Young-diagram inequalities for the SU(3) chain with pendant triangles

For each n ∈ ℤ, the sites aₙ, bₙ and cₙ have three states (colours), P swaps two sites, and

H = Σₙ [P(aₙ, aₙ₊₁) + P(aₙ, bₙ) + P(aₙ, cₙ) + P(bₙ, cₙ)].

Bound the ground-state energy per cell, e, in exact rationals.

Bounds and percentage ranges are rounded outwards (lower ends down, upper ends up), but values after ≈ are rounded to the nearest. The gap and percentages come from the printed bounds.

Averaged over n, let x = ⟨P(aₙ, aₙ₊₁)⟩, y = ⟨P(aₙ, bₙ) + P(aₙ, cₙ)⟩/2 and z = ⟨P(bₙ, cₙ)⟩, so that e = x + 2y + z. A block here is two groups of sites, with one coupling inside each and one between them. The sum P(A) of all swaps in a group equals Σ(column − row) over the boxes of its Young diagram, which has at most three rows and is written by row lengths. The swaps across are P(A; B) = P(A ∪ B) − P(A) − P(B), and α⊗β → γ gives the diagrams of A, B and A ∪ B. A block's lowest level, averaged over its images under the lattice's symmetries, is a linear inequality on the means, and a linear program combines these.

Single bonds give x ≥ −1, y ≥ −1 and z ≥ −1, so e ≥ −1 − 2 − 1 = −4. Such blocks of three gain nothing in x, y and z alone.

Blocks of four sites:
- P(b₁, c₁, a₂; a₁) is least for [21]⊗[1] → [211], at −2 − 0 = −2, so x + 2y ≥ −2 (the last optimum had −3).
Then e = (x + 2y) + z ≥ −2 − 1 = −3. An optimal point is x = 0, y = −1, z = −1. Such blocks of five or six gain nothing in x, y and z alone.

All two-group blocks of up to six among seven consecutive sites (ordered a₁, b₁, c₁, a₂, …), with 10 unknowns, stay at −3.

From above, take products of antisymmetrized blocks. A swap is −1 inside one, and between blocks its mean is the chance of equal colours. Periods of 1, 2, 3 and 4 cells were searched.
- Single sites, repeated every two cells: give colour 1 to a₁, b₂, colour 2 to b₁, a₂ and colour 3 to c₁, c₂. Then x = 0, y = 0 and z = 0, so e ≤ 0.
- Pairs, repeated every two cells: antisymmetrize b₁c₁ in colours {1, 2} and b₂c₂ in colours {2, 3}; give colour 1 to a₂ and colour 3 to a₁. Then x = 0, y = 0 and z = −1, so e ≤ −1.
- Up to three sites, repeated every cell: antisymmetrize a₁b₁c₁ in a singlet. Then x = 1/3, y = −1 and z = −1, so e ≤ −8/3 ≈ −2.6667.

Numerically, weighted clusters of 9 sites certify e ≥ −2.839 (0.6 s for the best cluster tried), and a matrix-product state of bond dimension 32 certifies e ≤ −2.824 (2 s). The gap between the rational bounds −3 and −8/3 is 0.333, about 8.0% of the best upper bound's depth below the infinite-temperature energy of 4/3. By the numerical bounds, the rational lower bound's own error is 48 to 53% of that gap.

The matrix-product state has x = 0.01414, y = −0.91956 and z = −1.00000 (uncertified). Its excess over −3 is the sum of each inequality's slack times its multiplier:

inequality | slack | multiplier | product
x + 2y ≥ −2 | 0.17502 | 1 | 0.1750
z ≥ −1 | 0.00000 | 1 | 0.0000

These products, from the rounded means, add up to 0.1750.